# Anderson's bound from overlapping clusters, with boundary terms: 6 electrons in 5 orbitals of the cation [OH+]=C[SiH3]

The cation CH₅OSi⁺ (SMILES [OH+]=C[SiH3]). Bond lengths in Å: O–C 1.24; C–Si 1.97. We keep 6 electrons in 5 atom-centred combinations of RHF/def2-SVP orbitals, and freeze the other 26. They are 1 = sp(O), 2 = pz(O), 3 = pz(C), 4 = sp(C→Si), 5 = p(Si→C). Only the Coulomb integrals (pp|qq) and the larger exchange integrals (pq|pq) are kept, and the mean field of the others is included in h. Off-diagonal elements of h that are smaller than 40 millihartree are dropped.

H = Σ h_pq E_pq + ½ Σ (pq|rs) (E_pq E_rs − δ_qr E_ps), where E_pq = a†_p↑ a_q↑ + a†_p↓ a_q↓. It is defined by these rounded integrals, in units of 10 millihartree, with h_pq = h_qp and (pq|rs) = (qp|rs) = (rs|pq). Any others are zero.
h11 = −371, h22 = −350, h33 = −258, h44 = −273, h55 = −166, h14 = −6, h23 = −16, h45 = −26
(11|11) = 89, (11|22) = 73, (11|33) = 34, (11|44) = 32, (11|55) = 21, (22|22) = 82, (22|33) = 37, (22|44) = 33, (22|55) = 20, (33|33) = 64, (33|44) = 58, (33|55) = 28, (44|44) = 74, (44|55) = 36, (55|55) = 42
(12|12) = 8, (34|34) = 6

Proved bounds are rounded outwards, and the gaps between them come from the printed numbers. Means, estimates and other approximate numbers below are rounded one at a time, so a list of them can miss its exact total in the last digit, and one that shows as zero may just be small. The bounds and gains that are used to compare choices come from unrounded coefficients, so a proof with rounded ones can differ from them. Choices that are combined are tuned again together, so their gains do not simply add.

The aim is to bound the lowest energy E of 6 electrons from below. If H is a sum of terms H_c on small clusters, and each has the lowest level e_c, then every H_c − e_c is a sum of squares, and E ≥ Σ e_c. Let z1 = E_11 − 1 be the excess of electrons in orbital 1, S1 its spin, T12 = E_12 + E_21 a hop and P12 = (E_12² + E_21²)/2 a pair hop, and so on.

## A trial state

For an upper bound use a Gutzwiller state ψ. Start from the determinant with these molecular orbitals, given as unnormalized combinations of orbitals 1 to 5:
two electrons in each of (20, 0, 0, 0, −1), (0, 5, 2, 0, 0) and (0, 0, 0, 20, 13)
Expand it in occupations of the original orbitals, and multiply each term by g_p for every doubly occupied p, with g = (0.7, 0.7, 0.7, 0.95, 0.75).
Summing exactly over its determinants gives ⟨z⟩ ≈ (0.99, 0.58, −0.58, 0.44, −0.43) and E ≤ −1257.93.

## Making H short-ranged

Choose a few clusters so that every hop and exchange integral lies in one, preferring those whose couplings are strong and share an orbital: A = {1, 2, 3}, B = {1, 4, 5}, C = {2, 3, 4} and D = {3, 4, 5}. We allow at most four clusters of three orbitals, and stop sooner if an extra one would add little in that respect.
In terms of the z, H has the constant −1053, the linear terms −170.5 z1 − 150 z2 − 72 z3 − 80 z4 − 40 z5, and the repulsion ½ Σ J_pq z_p z_q, with J_pq = (pp|qq) − ½ (pq|pq) for p ≠ q and J_pp = (pp|pp). An exchange integral also contributes (pq|pq)(P_pq − 2 S_p·S_q). The repulsion reaches beyond the clusters, so split it into a part that fits inside them and a long-ranged part W(z) that is a sum of squares when the charges add up to zero. The more is kept inside, the less is lost with W. Tuned numerically for clusters that share each term equally, and rounded, the part inside is
−2.9 z1² + 13.5 z2² + 24.8 z3² + 23.6 z4² + 17.8 z5² − 0.5 z1 z2 − 2.8 z1 z3 + 3 z1 z4 + 1.3 z1 z5 + 6 z2 z3 + 3.3 z2 z4 + 36.5 z3 z4 + 19.5 z3 z5 + 19.5 z4 z5
Exact elimination shows that the rest, W, is nonnegative for charges that add up to zero. So W(z − m) ≥ 0 for m = (1, 0.6, −0.6, 0.4, −0.4), which is near ⟨z⟩ and has the same sum as z. Dropping that square leaves W(z) − W(z − m), which has at most a constant and terms that are linear in z. Since Σ z = 1, we can also take a tuned chemical potential μ = −46.7 from every linear term and put it in the constant, which matters because the number of electrons in a cluster is not fixed. Then
H ≥ −1171.716 − 5.66 z1 − 15.52 z2 + 25.46 z3 + 6.54 z4 + 37.34 z5 − 2.9 z1² + 13.5 z2² + 24.8 z3² + 23.6 z4² + 17.8 z5² − 0.5 z1 z2 − 2.8 z1 z3 + 3 z1 z4 + 1.3 z1 z5 + 6 z2 z3 + 3.3 z2 z4 + 36.5 z3 z4 + 19.5 z3 z5 + 19.5 z4 z5 − 16 S1·S2 + 8 P12 − 6 T14 − 16 T23 − 12 S3·S4 + 6 P34 − 26 T45

## Equal shares

Divide each term about equally among the clusters that contain it:
HA = −2.8 z1 − 7.8 z2 + 8.5 z3 − 1.4 z1² + 6.8 z2² + 8.3 z3² − 0.5 z1 z2 − 16 S1·S2 + 8 P12 − 2.8 z1 z3 + 3 z2 z3 − 8 T23
HB = −2.86 z1 + 2.2 z4 + 18.7 z5 − 1.5 z1² + 7.9 z4² + 8.9 z5² + 3 z1 z4 − 6 T14 + 1.3 z1 z5 + 9.8 z4 z5 − 13 T45
HC = −7.72 z2 + 8.5 z3 + 2.2 z4 + 6.7 z2² + 8.3 z3² + 7.9 z4² + 3 z2 z3 − 8 T23 + 3.3 z2 z4 + 18.3 z3 z4 − 6 S3·S4 + 3 P34
HD = 8.46 z3 + 2.14 z4 + 18.64 z5 + 8.2 z3² + 7.8 z4² + 8.9 z5² + 18.2 z3 z4 − 6 S3·S4 + 3 P34 + 19.5 z3 z5 + 9.7 z4 z5 − 13 T45

| cluster | lowest level, rounded down, with its three best numbers of electrons |
| --- | --- |
| A | −15.86 with 2 (singlet); −15.88 with 3 (doublet); −18.15 with 4 (singlet) |
| B | −30.73 with 2 (singlet); −30.78 with 3 (doublet); −30.85 with 4 (singlet) |
| C | −5.53 with 2 (singlet); −15.1 with 3 (doublet); −15.11 with 4 (singlet) |
| D | −26.66 with 2 (singlet); −26.67 with 3 (doublet); −10.53 with 4 (singlet) |

So E ≥ −1171.716 − 18.15 − 30.85 − 15.11 − 26.67 = −1262.496.

## Where the clusters disagree

The bound can be low because we dropped a square, or because the separate ground states of the clusters fail to fit together into one state of all the electrons. To fit, they must at least agree about the orbitals that they share. We compare seven types of operator on those orbitals: charges, squared charges, products of charges, hops, spin couplings, pair hops and hops times charges, by which we mean (z_p + z_q) T_pq. Here are the means in those ground states, for up to three operators of each type, on which they differ most.

| operator | in each cluster | in ψ |
| --- | --- | --- |
| z2 | 0.41 in A, 0.80 in C | 0.58 |
| z3 | −0.40 in A, −0.76 in C, 0.00 in D | −0.58 |
| z4 | 0.39 in B, 0.96 in C, 0.44 in D | 0.44 |
| z2² | 0.49 in A, 0.81 in C | 0.61 |
| z3² | 0.49 in A, 0.81 in C, 0.00 in D | 0.61 |
| z4² | 0.53 in B, 1.00 in C, 0.56 in D | 0.54 |
| z2 z3 | −0.49 in A, −0.77 in C | −0.61 |
| T23 | 1.77 in A, 1.17 in C | 1.58 |
| S2·S3 | −0.38 in A, −0.14 in C | −0.29 |
| P23 | 0.28 in A, 0.13 in C | 0.19 |
| z3 z4 | −0.80 in C, 0.00 in D | −0.25 |
| S3·S4 | 0.00 in C, 0.03 in D | 0.00 |
| P34 | −0.26 in C, 0.00 in D | 0.00 |
| z4 z5 | −0.52 in B, −0.56 in D | −0.54 |
| T45 | 1.82 in B, 1.78 in D | 1.78 |

Adding x times an operator to one cluster and taking it from another leaves the sum unchanged. To first order it raises the bound by x times the difference of the means, so it should be added where its mean is larger. But that holds only until another level of a cluster becomes its lowest, which can be almost at once, as tuning μ tends to leave two levels nearly tied. So the means are only a guide. Even operators that aren't in H can be moved.

Here is the bound when some types of operator may be moved in the best way, with μ and the split of the repulsion tuned again each time (computed, not proved). With exactly equal shares it is about −1262.40, and all the types together would give about −1258.44. To find which of them matter, add them one at a time, best first. Stop at four, or once all the rest would gain less than 1 millihartree or 8% of the remaining gap to the upper bound. Besides rounding, two things can make a proof fall short of these bounds: its tuning favours small coefficients, and leaves W a safety margin.

Alone: charges, −1258.78; squared charges, −1260.97; products of charges, −1260.76; hops, −1261.33; spin couplings, −1261.25; pair hops, −1262.28; hops times charges, −1262.38. Take the charges.

Adding next: squared charges, −1258.68; products of charges, −1258.73; hops, −1258.74; spin couplings, −1258.76; pair hops, −1258.78; hops times charges, −1258.77. Take the squared charges.

Adding next: products of charges, −1258.66; hops, −1258.54; spin couplings, −1258.67; pair hops, −1258.59; hops times charges, −1258.67. Take the hops.

Adding next: products of charges, −1258.45; spin couplings, −1258.53; pair hops, −1258.51; hops times charges, −1258.54. Take the products of charges.

## A second bound

Tuned again for that choice, and rounded, the part inside is
29.6 z1² + 27.1 z2² + 12.4 z3² + 7.1 z4² + 14.9 z5² + 40.2 z1 z2 − 0.5 z1 z3 − 12.8 z1 z4 + 3.5 z2 z3 − 10.8 z2 z4 + 5.5 z3 z4 + 2.3 z3 z5
Exact elimination shows that the new W is also nonnegative for charges that add up to zero. With the same m, and μ = −30.2,
H ≥ −1104.2 − 104.4 z1 − 84.9 z2 − 1.2 z3 + 1.1 z4 + 17.3 z5 + 29.6 z1² + 27.1 z2² + 12.4 z3² + 7.1 z4² + 14.9 z5² + 40.2 z1 z2 − 0.5 z1 z3 − 12.8 z1 z4 + 3.5 z2 z3 − 10.8 z2 z4 + 5.5 z3 z4 + 2.3 z3 z5 − 16 S1·S2 + 8 P12 − 6 T14 − 16 T23 − 12 S3·S4 + 6 P34 − 26 T45

Letting the charges, squared charges, hops and products of charges move, and rounding, gives
HA = −55.4 z1 − 42.5 z2 − 0.4 z3 + 14.8 z1² + 2.1 z2² + 0.9 z3² + 40.2 z1 z2 − 16 S1·S2 + 8 P12 − 0.5 z1 z3 + 1.7 z2 z3 − 0.1 T23
HB = −49 z1 + 18.5 z4 + 16.8 z5 + 14.8 z1² + 3.2 z4² + 7.4 z5² − 12.8 z1 z4 − 6 T14 + 4.3 z4 z5 − 7.6 T45
HC = −42.4 z2 + 1.8 z3 + 3.8 z4 + 25 z2² + 11.1 z3² + 0.3 z4² + 1.8 z2 z3 − 15.9 T23 − 10.8 z2 z4 − 3.7 z3 z4 − 6 S3·S4 + 3 P34
HD = −2.6 z3 − 21.2 z4 + 0.5 z5 + 0.4 z3² + 3.6 z4² + 7.5 z5² + 9.2 z3 z4 − 6 S3·S4 + 3 P34 + 2.3 z3 z5 − 4.3 z4 z5 − 18.4 T45

| cluster | lowest level, rounded down, with its three best numbers of electrons |
| --- | --- |
| A | −40.81 with 3 (doublet); −40.81 with 4 (singlet); −40.85 with 5 (doublet) |
| B | −44.05 with 2 (singlet); −49.51 with 3 (doublet); −49.46 with 4 (singlet) |
| C | −30.01 with 2 (singlet); −30.01 with 3 (doublet); −30.04 with 4 (singlet) |
| D | −34.02 with 2 (singlet); −34.08 with 3 (doublet); −34.09 with 4 (singlet) |

So E ≥ −1104.2 − 40.85 − 49.51 − 30.04 − 34.09 = −1258.69.

The lower bound is at most 0.76 below the upper bound. Evaluating each nonnegative part in ψ shows where that slack lies.

| part | slack |
| --- | --- |
| the dropped square W(z − m) | 0.00 |
| cluster A, above its lowest level | 0.18 |
| cluster B, above its lowest level | 0.06 |
| cluster C, above its lowest level | 0.25 |
| cluster D, above its lowest level | 0.27 |

## Result

So −1258.69 ≤ E ≤ −1257.93 is proved for this Hamiltonian. The window is 0.76 wide (about 7.6 millihartree). Diagonalizing in floating point gives E ≈ −1258.36, which isn't part of the proof.

# The same method for 6 electrons in 5 orbitals of the cation [OH+]=C[SiH3] with its C–Si bond stretched to 2.25 Å

The cation CH₅OSi⁺ (SMILES [OH+]=C[SiH3]), with its C–Si bond stretched from 1.97 to 2.25 Å. Bond lengths in Å: O–C 1.24. We keep 6 electrons in 5 atom-centred combinations of RHF/def2-SVP orbitals, and freeze the other 26. They are 1 = sp(O), 2 = pz(O), 3 = pz(C), 4 = sp(C→Si), 5 = p(Si→C). Only the Coulomb integrals (pp|qq) and the larger exchange integrals (pq|pq) are kept, and the mean field of the others is included in h.

H = Σ h_pq E_pq + ½ Σ (pq|rs) (E_pq E_rs − δ_qr E_ps), where E_pq = a†_p↑ a_q↑ + a†_p↓ a_q↓. It is defined by these rounded integrals, in units of 10 millihartree, with h_pq = h_qp and (pq|rs) = (qp|rs) = (rs|pq). Any others are zero.
h11 = −370, h22 = −348, h33 = −255, h44 = −265, h55 = −156, h14 = −6, h23 = −16, h45 = −20
(11|11) = 89, (11|22) = 73, (11|33) = 34, (11|44) = 31, (11|55) = 19, (22|22) = 82, (22|33) = 37, (22|44) = 32, (22|55) = 19, (33|33) = 64, (33|44) = 57, (33|55) = 26, (44|44) = 71, (44|55) = 32, (55|55) = 40
(12|12) = 8, (34|34) = 7

The aim is to bound the lowest energy E of 6 electrons from below.

## A trial state

For an upper bound use a Gutzwiller state ψ. Start from the determinant with these molecular orbitals, given as unnormalized combinations of orbitals 1 to 5:
two electrons in each of (20, 0, 0, 0, −1), (0, 5, 2, 0, 0) and (0, 0, 0, 5, 3)
Expand it in occupations of the original orbitals, and multiply each term by g_p for every doubly occupied p, with g = (0.7, 0.7, 0.7, 0.9, 0.7).
Summing exactly over its determinants gives ⟨z⟩ ≈ (0.99, 0.58, −0.58, 0.47, −0.46) and E ≤ −1236.98.

## Making H short-ranged

Choose a few clusters so that every hop and exchange integral lies in one, preferring those whose couplings are strong and share an orbital: A = {1, 2, 3}, B = {1, 4, 5}, C = {2, 3, 4} and D = {3, 4, 5}. We allow at most four clusters of three orbitals, and stop sooner if an extra one would add little in that respect.
In terms of the z, H has the constant −1041.5, the linear terms −172.5 z1 − 150 z2 − 72.5 z3 − 81 z4 − 40 z5, and the repulsion ½ Σ J_pq z_p z_q, with J_pq = (pp|qq) − ½ (pq|pq) for p ≠ q and J_pp = (pp|pp). An exchange integral also contributes (pq|pq)(P_pq − 2 S_p·S_q). The repulsion reaches beyond the clusters, so split it into a part that fits inside them and a long-ranged part W(z) that is a sum of squares when the charges add up to zero. Tuned numerically for clusters that share each term equally, and rounded, the part inside is
−3.8 z1² + 11.1 z2² + 23 z3² + 29 z4² + 23.6 z5² − 2.4 z1 z2 − 3.5 z1 z3 + 4 z1 z4 + 2 z1 z5 + 1.7 z2 z3 + 2.9 z2 z4 + 38.8 z3 z4 + 21.4 z3 z5 + 29.2 z4 z5
Exact elimination shows that the rest, W, is nonnegative for charges that add up to zero. So W(z − m) ≥ 0 for m = (1, 0.6, −0.6, 0.5, −0.5), which is near ⟨z⟩ and has the same sum as z. Dropping that square leaves W(z) − W(z − m), which has at most a constant and terms that are linear in z. Since Σ z = 1, we can also take a tuned chemical potential μ = −44.6 from every linear term and put it in the constant, which matters because the number of electrons in a cluster is not fixed. Then
H ≥ −1161.061 − 5.96 z1 − 14.25 z2 + 25.03 z3 + 4.34 z4 + 35.24 z5 − 3.8 z1² + 11.1 z2² + 23 z3² + 29 z4² + 23.6 z5² − 2.4 z1 z2 − 3.5 z1 z3 + 4 z1 z4 + 2 z1 z5 + 1.7 z2 z3 + 2.9 z2 z4 + 38.8 z3 z4 + 21.4 z3 z5 + 29.2 z4 z5 − 16 S1·S2 + 8 P12 − 6 T14 − 16 T23 − 14 S3·S4 + 7 P34 − 20 T45

## Equal shares

Divide each term about equally among the clusters that contain it:
HA = −3 z1 − 7.1 z2 + 8.3 z3 − 1.9 z1² + 5.5 z2² + 7.7 z3² − 2.4 z1 z2 − 16 S1·S2 + 8 P12 − 3.5 z1 z3 + 0.8 z2 z3 − 8 T23
HB = −2.96 z1 + 1.4 z4 + 17.6 z5 − 1.9 z1² + 9.7 z4² + 11.8 z5² + 4 z1 z4 − 6 T14 + 2 z1 z5 + 14.6 z4 z5 − 10 T45
HC = −7.15 z2 + 8.3 z3 + 1.4 z4 + 5.6 z2² + 7.7 z3² + 9.7 z4² + 0.9 z2 z3 − 8 T23 + 2.9 z2 z4 + 19.4 z3 z4 − 7 S3·S4 + 3.5 P34
HD = 8.43 z3 + 1.54 z4 + 17.64 z5 + 7.6 z3² + 9.6 z4² + 11.8 z5² + 19.4 z3 z4 − 7 S3·S4 + 3.5 P34 + 21.4 z3 z5 + 14.6 z4 z5 − 10 T45

| cluster | lowest level, rounded down, with its three best numbers of electrons |
| --- | --- |
| A | −14.94 with 2 (singlet); −15.37 with 3 (doublet); −18.83 with 4 (singlet) |
| B | −25.73 with 2 (singlet); −25.75 with 3 (doublet); −25.74 with 4 (singlet) |
| C | −4.69 with 2 (triplet); −14.61 with 3 (doublet); −14.59 with 4 (singlet) |
| D | −21.58 with 2 (singlet); −21.41 with 3 (doublet); −6.34 with 4 (singlet) |

So E ≥ −1161.061 − 18.83 − 25.75 − 14.61 − 21.58 = −1241.831.

## Where the clusters disagree

The bound can be low because we dropped a square, or because the separate ground states of the clusters fail to fit together into one state of all the electrons. Here are the means in those ground states, for up to three operators of each type, on which they differ most.

| operator | in each cluster | in ψ |
| --- | --- | --- |
| z1 | 1.00 in A, 0.36 in B | 0.99 |
| z3 | −0.40 in A, −0.43 in C, −0.93 in D | −0.58 |
| z4 | 0.24 in B, 0.00 in C, 0.43 in D | 0.47 |
| z1² | 1.00 in A, 0.38 in B | 0.99 |
| z3² | 0.49 in A, 0.50 in C, 1.00 in D | 0.61 |
| z4² | 0.49 in B, 0.00 in C, 0.60 in D | 0.55 |
| T23 | 1.76 in A, 1.71 in C | 1.58 |
| z3 z4 | 0.00 in C, −0.50 in D | −0.27 |
| S3·S4 | 0.06 in C, 0.00 in D | 0.00 |
| P34 | 0.00 in C, −0.26 in D | 0.00 |
| z4 z5 | −0.38 in B, −0.53 in D | −0.54 |
| T45 | 1.33 in B, 1.68 in D | 1.73 |
| S4·S5 | −0.17 in B, −0.30 in D | −0.34 |
| P45 | 0.17 in B, 0.31 in D | 0.28 |
| (z4 + z5) T45 | −0.33 in B, 0.00 in D | 0.00 |

Here is the bound when some types of operator may be moved in the best way, with μ and the split of the repulsion tuned again each time (computed, not proved). With exactly equal shares it is about −1241.60, and all the types together would give about −1237.62.

Alone: charges, −1238.03; squared charges, −1240.25; products of charges, −1240.12; hops, −1240.42; spin couplings, −1240.35; pair hops, −1241.43; hops times charges, −1241.60. Take the charges.

Adding next: squared charges, −1237.92; products of charges, −1237.97; hops, −1237.96; spin couplings, −1238.00; pair hops, −1238.02; hops times charges, −1238.01. Take the squared charges.

Adding next: products of charges, −1237.89; hops, −1237.72; spin couplings, −1237.90; pair hops, −1237.82; hops times charges, −1237.90. Take the hops.

Adding next: products of charges, −1237.63; spin couplings, −1237.71; pair hops, −1237.68; hops times charges, −1237.72. Take the products of charges.

## A second bound

Tuned again for that choice, and rounded, the part inside is
29.6 z1² + 26.1 z2² + 12.5 z3² + 7.6 z4² + 15.8 z5² + 39.3 z1 z2 − 0.3 z1 z3 − 11.7 z1 z4 + 2.7 z2 z3 − 10.7 z2 z4 + 6.2 z3 z4 + 2.5 z3 z5
Exact elimination shows that the new W is also nonnegative for charges that add up to zero. With the same m, and μ = −27.6,
H ≥ −1093.121 − 106.01 z1 − 83.55 z2 − 1.52 z3 − 1.56 z4 + 15.7 z5 + 29.6 z1² + 26.1 z2² + 12.5 z3² + 7.6 z4² + 15.8 z5² + 39.3 z1 z2 − 0.3 z1 z3 − 11.7 z1 z4 + 2.7 z2 z3 − 10.7 z2 z4 + 6.2 z3 z4 + 2.5 z3 z5 − 16 S1·S2 + 8 P12 − 6 T14 − 16 T23 − 14 S3·S4 + 7 P34 − 20 T45

Letting the charges, squared charges, hops and products of charges move, and rounding, gives
HA = −54.1 z1 − 41.8 z2 − 0.5 z3 + 14.8 z1² + 2.2 z2² + 0.7 z3² + 39.3 z1 z2 − 16 S1·S2 + 8 P12 − 0.3 z1 z3 + 1.4 z2 z3 − 0.2 T23
HB = −51.91 z1 + 15 z4 + 10.6 z5 + 14.8 z1² + 2.5 z4² + 6.1 z5² − 11.7 z1 z4 − 6 T14 + 4.4 z4 z5 − 3.6 T45
HC = −41.75 z2 + 2 z3 + 4.1 z4 + 23.9 z2² + 11.5 z3² + 0.4 z4² + 1.3 z2 z3 − 15.8 T23 − 10.7 z2 z4 − 3.2 z3 z4 − 7 S3·S4 + 3.5 P34
HD = −3.02 z3 − 20.66 z4 + 5.1 z5 + 0.3 z3² + 4.7 z4² + 9.7 z5² + 9.4 z3 z4 − 7 S3·S4 + 3.5 P34 + 2.5 z3 z5 − 4.4 z4 z5 − 16.4 T45

| cluster | lowest level, rounded down, with its three best numbers of electrons |
| --- | --- |
| A | −39.81 with 3 (doublet); −39.72 with 4 (singlet); −39.73 with 5 (doublet) |
| B | −40.1 with 2 (singlet); −44.83 with 3 (doublet); −44.81 with 4 (singlet) |
| C | −29.77 with 2 (singlet); −29.76 with 3 (doublet); −29.67 with 5 (doublet) |
| D | −30.44 with 2 (singlet); −30.4 with 3 (doublet); −30.47 with 4 (singlet) |

So E ≥ −1093.121 − 39.81 − 44.83 − 29.77 − 30.47 = −1238.001.

The lower bound is at most 1.03 below the upper bound.

| part | slack |
| --- | --- |
| the dropped square W(z − m) | 0.06 |
| cluster A, above its lowest level | 0.23 |
| cluster B, above its lowest level | 0.04 |
| cluster C, above its lowest level | 0.35 |
| cluster D, above its lowest level | 0.34 |
| rounding of the total and of the rows above | 0.01 |

## Result

So, rounding outwards, −1238.01 ≤ E ≤ −1236.98 is proved for this Hamiltonian. The window is 1.03 wide (about 10 millihartree). Diagonalizing in floating point gives E ≈ −1237.55, which isn't part of the proof.

# The same method for 6 electrons in 5 orbitals of the cation [OH+]=C[SiH3] with its C–Si bond stretched to 3.10 Å

The cation CH₅OSi⁺ (SMILES [OH+]=C[SiH3]), with its C–Si bond stretched from 1.97 to 3.10 Å. Its heavy atoms lie in the xy plane. Bond lengths in Å: O–C 1.24. We keep 6 electrons in 5 atom-centred combinations of RHF/def2-SVP orbitals, and freeze the other 26. They are 1 = sp(O), 2 = pz(O), 3 = pz(C), 4 = sp(C→Si), 5 = p(Si→C). Only the Coulomb integrals (pp|qq) and the larger exchange integrals (pq|pq) are kept, and the mean field of the others is included in h. Off-diagonal elements of h that are smaller than 40 millihartree are dropped.

H = Σ h_pq E_pq + ½ Σ (pq|rs) (E_pq E_rs − δ_qr E_ps), where E_pq = a†_p↑ a_q↑ + a†_p↓ a_q↓. It is defined by these rounded integrals, in units of 10 millihartree, with h_pq = h_qp and (pq|rs) = (qp|rs) = (rs|pq). Any others are zero.
h11 = −366, h22 = −345, h33 = −248, h44 = −253, h55 = −128, h14 = −7, h23 = −16, h45 = −9
(11|11) = 89, (11|22) = 73, (11|33) = 33, (11|44) = 30, (11|55) = 15, (22|22) = 81, (22|33) = 37, (22|44) = 32, (22|55) = 15, (33|33) = 63, (33|44) = 55, (33|55) = 19, (44|44) = 65, (44|55) = 23, (55|55) = 38
(12|12) = 8, (34|34) = 7

The aim is to bound the lowest energy E of 6 electrons from below.

## A trial state

For an upper bound use a Gutzwiller state ψ. Start from the determinant with these molecular orbitals, given as unnormalized combinations of orbitals 1 to 5:
two electrons in each of (20, 0, 0, 0, −1), (0, 5, 2, 0, 0) and (0, 0, 0, 5, 2)
Expand it in occupations of the original orbitals, and multiply each term by g_p for every doubly occupied p, with g = (0.75, 0.7, 0.7, 0.9, 0.5).
Summing exactly over its determinants gives ⟨z⟩ ≈ (0.99, 0.58, −0.58, 0.71, −0.70) and E ≤ −1193.43.

## Making H short-ranged

Choose a few clusters so that every hop and exchange integral lies in one, preferring those whose couplings are strong and share an orbital: A = {1, 2, 3}, B = {1, 4, 5}, C = {2, 3, 4} and D = {3, 4, 5}. We allow at most four clusters of three orbitals, and stop sooner if an extra one would add little in that respect.
In terms of the z, H has the constant −1015.5, the linear terms −174.5 z1 − 151.5 z2 − 76 z3 − 84 z4 − 37 z5, and the repulsion ½ Σ J_pq z_p z_q, with J_pq = (pp|qq) − ½ (pq|pq) for p ≠ q and J_pp = (pp|pp). An exchange integral also contributes (pq|pq)(P_pq − 2 S_p·S_q). The repulsion reaches beyond the clusters, so split it into a part that fits inside them and a long-ranged part W(z) that is a sum of squares when the charges add up to zero. Tuned numerically for clusters that share each term equally, and rounded, the part inside is
−5.1 z1² + 6.6 z2² + 19.9 z3² + 31.4 z4² + 33.2 z5² − 8.4 z1 z2 − 7.9 z1 z3 + 1.3 z1 z4 + 0.9 z1 z5 − 4.3 z2 z3 + 2 z2 z4 + 38.9 z3 z4 + 21.7 z3 z5 + 36.3 z4 z5
Exact elimination shows that the rest, W, is nonnegative for charges that add up to zero. So W(z − m) ≥ 0 for m = (1, 0.6, −0.6, 0.7, −0.7), which is near ⟨z⟩ and has the same sum as z. Dropping that square leaves W(z) − W(z − m), which has at most a constant and terms that are linear in z. Since Σ z = 1, we can also take a tuned chemical potential μ = −36.4 from every linear term and put it in the constant, which matters because the number of electrons in a cluster is not fixed. Then
H ≥ −1135.104 − 6.78 z1 − 11.3 z2 + 22.87 z3 + 2.39 z4 + 34.69 z5 − 5.1 z1² + 6.6 z2² + 19.9 z3² + 31.4 z4² + 33.2 z5² − 8.4 z1 z2 − 7.9 z1 z3 + 1.3 z1 z4 + 0.9 z1 z5 − 4.3 z2 z3 + 2 z2 z4 + 38.9 z3 z4 + 21.7 z3 z5 + 36.3 z4 z5 − 16 S1·S2 + 8 P12 − 7 T14 − 16 T23 − 14 S3·S4 + 7 P34 − 9 T45

## Equal shares

Divide each term about equally among the clusters that contain it:
HA = −3.4 z1 − 5.7 z2 + 7.6 z3 − 2.5 z1² + 3.3 z2² + 6.6 z3² − 8.4 z1 z2 − 16 S1·S2 + 8 P12 − 7.9 z1 z3 − 2.1 z2 z3 − 8 T23
HB = −3.38 z1 + 0.8 z4 + 17.3 z5 − 2.6 z1² + 10.5 z4² + 16.6 z5² + 1.3 z1 z4 − 7 T14 + 0.9 z1 z5 + 18.1 z4 z5 − 4.5 T45
HC = −5.6 z2 + 7.6 z3 + 0.8 z4 + 3.3 z2² + 6.6 z3² + 10.5 z4² − 2.2 z2 z3 − 8 T23 + 2 z2 z4 + 19.4 z3 z4 − 7 S3·S4 + 3.5 P34
HD = 7.67 z3 + 0.79 z4 + 17.39 z5 + 6.7 z3² + 10.4 z4² + 16.6 z5² + 19.5 z3 z4 − 7 S3·S4 + 3.5 P34 + 21.7 z3 z5 + 18.2 z4 z5 − 4.5 T45

| cluster | lowest level, rounded down, with its three best numbers of electrons |
| --- | --- |
| A | −14.79 with 3 (doublet); −19.81 with 4 (singlet); −19.86 with 5 (doublet) |
| B | −17.67 with 2 (singlet); −17.68 with 3 (doublet); −17.71 with 4 (singlet) |
| C | −5.91 with 2 (triplet); −13.85 with 3 (doublet); −13.77 with 4 (singlet) |
| D | −11.8 with 2 (singlet); −11.81 with 3 (doublet); 1.07 with 4 (singlet) |

So E ≥ −1135.104 − 19.86 − 17.71 − 13.85 − 11.81 = −1198.334.

## Where the clusters disagree

The bound can be low because we dropped a square, or because the separate ground states of the clusters fail to fit together into one state of all the electrons. Here are the means in those ground states, for up to three operators of each type, on which they differ most.

| operator | in each cluster | in ψ |
| --- | --- | --- |
| z2 | 0.87 in A, 0.37 in C | 0.58 |
| z3 | 0.13 in A, −0.37 in C, 0.00 in D | −0.58 |
| z4 | 0.64 in B, 0.00 in C, 0.69 in D | 0.71 |
| z2² | 0.87 in A, 0.46 in C | 0.61 |
| z3² | 0.13 in A, 0.46 in C, 0.00 in D | 0.61 |
| z4² | 0.67 in B, 0.00 in C, 0.71 in D | 0.72 |
| z2 z3 | 0.00 in A, −0.46 in C | −0.61 |
| T23 | 0.68 in A, 1.75 in C | 1.58 |
| S2·S3 | 0.00 in A, −0.39 in C | −0.29 |
| P23 | 0.00 in A, 0.27 in C | 0.19 |
| (z2 + z3) T23 | 0.68 in A, 0.00 in C | 0.00 |
| S3·S4 | 0.07 in C, 0.04 in D | 0.00 |
| z4 z5 | −0.64 in B, −0.71 in D | −0.71 |
| T45 | 1.49 in B, 1.39 in D | 1.37 |
| S4·S5 | −0.25 in B, −0.21 in D | −0.21 |

Here is the bound when some types of operator may be moved in the best way, with μ and the split of the repulsion tuned again each time (computed, not proved). With exactly equal shares it is about −1198.16, and all the types together would give about −1194.26.

Alone: charges, −1194.70; squared charges, −1196.32; products of charges, −1197.02; hops, −1196.85; spin couplings, −1196.51; pair hops, −1197.86; hops times charges, −1198.08. Take the charges.

Adding next: squared charges, −1194.59; products of charges, −1194.66; hops, −1194.61; spin couplings, −1194.67; pair hops, −1194.69; hops times charges, −1194.68. Take the squared charges.

Adding next: products of charges, −1194.58; hops, −1194.32; spin couplings, −1194.57; pair hops, −1194.52; hops times charges, −1194.59. Take the hops.

## A second bound

Tuned again for that choice, and rounded, the part inside is
30 z1² + 24.9 z2² + 10.7 z3² + 5.7 z4² + 19.5 z5² + 39 z1 z2 − 2.2 z1 z3 − 11.2 z1 z4 + 1.1 z1 z5 + 0.7 z2 z3 − 10.3 z2 z4 + 4 z3 z4 − 1.2 z3 z5 − 3.2 z4 z5
Exact elimination shows that the new W is also nonnegative for charges that add up to zero. With the same m, and μ = −25.5,
H ≥ −1071.575 − 104.01 z1 − 79.95 z2 + 0.63 z3 − 1.24 z4 + 18.32 z5 + 30 z1² + 24.9 z2² + 10.7 z3² + 5.7 z4² + 19.5 z5² + 39 z1 z2 − 2.2 z1 z3 − 11.2 z1 z4 + 1.1 z1 z5 + 0.7 z2 z3 − 10.3 z2 z4 + 4 z3 z4 − 1.2 z3 z5 − 3.2 z4 z5 − 16 S1·S2 + 8 P12 − 7 T14 − 16 T23 − 14 S3·S4 + 7 P34 − 9 T45

Letting the charges, squared charges and hops move, and rounding, gives
HA = −56.2 z1 − 40 z2 + 2 z3 + 15 z1² + z2² + 0.2 z3² + 39 z1 z2 − 16 S1·S2 + 8 P12 − 2.2 z1 z3 + 0.3 z2 z3
HB = −47.81 z1 + 9.4 z4 + 9.2 z5 + 15 z1² + 0.6 z4² + 6 z5² − 11.2 z1 z4 − 7 T14 + 1.1 z1 z5 − 1.6 z4 z5 − 2.4 T45
HC = −39.95 z2 + 0.7 z3 + 6.1 z4 + 23.9 z2² + 10.5 z3² + z4² + 0.4 z2 z3 − 16 T23 − 10.3 z2 z4 + 2 z3 z4 − 7 S3·S4 + 3.5 P34
HD = −2.07 z3 − 16.74 z4 + 9.12 z5 + 4.1 z4² + 13.5 z5² + 2 z3 z4 − 7 S3·S4 + 3.5 P34 − 1.2 z3 z5 − 1.6 z4 z5 − 6.6 T45

| cluster | lowest level, rounded down, with its three best numbers of electrons |
| --- | --- |
| A | −41.1 with 3 (doublet); −41.2 with 4 (singlet); −41.2 with 5 (doublet) |
| B | −39.12 with 2 (singlet); −39.14 with 3 (doublet); −39.11 with 4 (singlet) |
| C | −28.63 with 2 (singlet); −28.59 with 3 (doublet); −28.57 with 4 (singlet) |
| D | −14.05 with 2 (singlet); −14.1 with 3 (doublet); −14.02 with 5 (doublet) |

So E ≥ −1071.575 − 41.2 − 39.14 − 28.63 − 14.1 = −1194.645.

The lower bound is at most 1.22 below the upper bound.

| part | slack |
| --- | --- |
| the dropped square W(z − m) | 0.05 |
| cluster A, above its lowest level | 0.20 |
| cluster B, above its lowest level | 0.06 |
| cluster C, above its lowest level | 0.52 |
| cluster D, above its lowest level | 0.39 |

## Result

So, rounding outwards, −1194.65 ≤ E ≤ −1193.43 is proved for this Hamiltonian. The window is 1.22 wide (about 12 millihartree). Diagonalizing in floating point gives E ≈ −1194.17, which isn't part of the proof.